Necessary and sufficient conditions for the well r e^(−r) + e^(−4r) to bind

In the continuum in three dimensions, H = −∇² − g v(r) (ħ = 1, mass ½), with v(r) = r e^(−r) + e^(−4r). For angular momenta ℓ = 0, 1, 4, 5, 6, 7 and 10, bound the coupling at which the first bound state appears.

Bounds and their coefficients are rounded outwards (lower bounds down, sufficient couplings up). The table of lower bounds and the errors come from the printed numbers.

With t = ln r and λ = ℓ + ½, a sector binds exactly when some w(t), which stands for √r times the radial function, has ∫(w′² + λ²w²) dt < g∫q w² dt, where q = r²v. Hölder's inequality and the sharp Sobolev inequality on the line then require g^p I(p) ≥ C(2λ)^(2p−1), with I(p) = ∫q^p dt and C = p^p Γ(p)²/((p − 1)^(p−1) Γ(2p)) (Glaser–Martin–Grosse–Thirring). p = 1 is Bargmann's condition.

I(1) = ∫ [r²e^(−r) + r e^(−4r)] dr = 2 + 1/16 = 33/16 = 2.0625, so g ≥ 32λ/33
I(5/4) = ∫ r^(3/2) (r e^(−r) + e^(−4r))^(5/4) dr ≈ 1.956057, so g ≥ 1.5075λ^(6/5)
I(3/2) = ∫ r²(r e^(−r) + e^(−4r))^(3/2) dr ≈ 1.90441, so g ≥ 1.6621λ^(4/3)
I(2) = ∫ [r⁵e^(−2r) + 2r⁴e^(−5r) + r³e^(−8r)] dr = 15/8 + 48/3125 + 3/2048 = 12107679/6400000 ≈ 1.89182, so g ≥ 1.6790λ^(3/2)
I(3) = ∫ [r⁸e^(−3r) + 3r⁷e^(−6r) + 3r⁶e^(−9r) + r⁵e^(−12r)] dr = 4480/2187 + 35/3888 + 80/177147 + 5/124416 ≈ 2.05796, so g ≥ 1.5180λ^(5/3)
I(4) = ∫ [r¹¹e^(−4r) + 4r¹⁰e^(−7r) + 6r⁹e^(−10r) + 4r⁸e^(−13r) + r⁷e^(−16r)] dr ≈ 2.38680, so g ≥ 1.3804λ^(7/4)
I(6) = ∫ [r¹⁷e^(−6r) + 6r¹⁶e^(−9r) + 15r¹⁵e^(−12r) + 20r¹⁴e^(−15r) + 15r¹³e^(−18r) + 6r¹²e^(−21r) + r¹¹e^(−24r)] dr ≈ 3.50988, so g ≥ 1.2102λ^(11/6)
p → ∞ is Hardy's bound. q peaks at r ≈ 3.00, where dq/dr = (3r² − r³)e^(−r) + (2r − 4r²)e^(−4r) vanishes, and q ≤ 1.3444 gives g ≥ 0.74382λ².

The resulting lower bounds on g are:
ℓ | p = 1 | 5/4 | 3/2 | 2 | 3 | 4 | 6 | ∞
0 | 0.484 | 0.656 | 0.6596 | 0.593 | 0.478 | 0.410 | 0.339 | 0.185
1 | 1.45 | 2.45 | 2.85 | 3.084 | 2.98 | 2.80 | 2.54 | 1.67
4 | 4.36 | 9.16 | 12.3 | 16.0 | 18.61 | 19.192 | 19.07 | 15.0
5 | 5.33 | 11.6 | 16.1 | 21.6 | 26.0 | 27.26 | 27.554 | 22.5
6 | 6.30 | 14.2 | 20.1 | 27.8 | 34.3 | 36.52 | 37.428 | 31.4
7 | 7.27 | 16.9 | 24.4 | 34.4 | 43.6 | 46.9 | 48.65 | 41.8
10 | 10.1 | 25.3 | 38.2 | 57.1 | 76.4 | 84.5 | 90.1 | 82.0

As v never rises, the s wave also needs √g ∫√v dr ≥ π/2 (Calogero–Cohn), and ∫√v dr ≈ 2.71950 gives g ≥ 0.333. Martin's s-wave condition is g² ∫v dr ∫r²v dr ≥ 1. Here ∫v dr = 1 + 1/4 = 5/4 = 1.25 and ∫r²v dr = 6 + 1/32 = 193/32 = 6.03125, so g ≥ 0.364.

Any trial w gives a sufficient coupling, the left side's integral over the right's. Calogero's has a kink at r = R, and the Sobolev optimizers are smooth.
ℓ = 0: √min(r/R, R/r) with R = 2.7 gives 1/1.3183, or 0.759. √sech(ln(r/2.6)) gives (3π/8)/1.75157, or 0.6726.
ℓ = 1: min(r/R, R/r)^(3/2) with R = 2.9 gives 3/0.72745, or 4.13. sech(3 ln(r/2.8)/2) gives 4/1.28611, or 3.1102.
ℓ = 4: min(r/R, R/r)^(9/2) with R = 3 gives 9/0.28867, or 31.2. sech³(3 ln(r/2.9)/2) gives (576/35)/0.852680, or 19.301.
ℓ = 5: min(r/R, R/r)^(11/2) with R = 3 gives 11/0.23874, or 46.1. sech⁵(11 ln(r/2.9)/10) gives (512/21)/0.881458, or 27.660.
ℓ = 6: min(r/R, R/r)^(13/2) with R = 3 gives 13/0.20332, or 64.0. sech⁵(13 ln(r/2.9)/10) gives (6656/231)/0.769094, or 37.465.
ℓ = 7: min(r/R, R/r)^(15/2) with R = 3 gives 15/0.17694, or 84.8. sech⁵(3 ln(r/2.9)/2) gives (2560/77)/0.680216, or 48.877.
ℓ = 10: min(r/R, R/r)^(21/2) with R = 3 gives 21/0.12717, or 165.2. sech⁸(21 ln(r/2.9)/16) gives (688128/12155)/0.617130, or 91.736.

A validated node count gives the true thresholds, and relative errors are measured from the middle of its interval. The table has them for the better upper bound and for the best finite p above. Its last columns share out the latter's loss, unless that is negligible, between the two inequalities, in the true state (uncertified).
ℓ | between | upper bound's error | p | its error | Hölder's share | Sobolev's
0 | 0.66897 and 0.66898 | 0.54% | 3/2 | 1.4% | 75% | 25%
1 | 3.10299 and 3.10300 | 0.23% | 2 | 0.61% | 74% | 26%
4 | 19.2593 and 19.2594 | 0.22% | 4 | 0.35% | 61% | 39%
5 | 27.6129 and 27.6130 | 0.17% | 6 | 0.21% | 58% | 42%
6 | 37.4529 and 37.4530 | 0.032% | 6 | 0.067% | 70% | 30%
7 | 48.7800 and 48.7801 | 0.20% | 6 | 0.27% | 57% | 43%
10 | 91.6851 and 91.6852 | 0.055% | 6 | 1.7% | 53% | 47%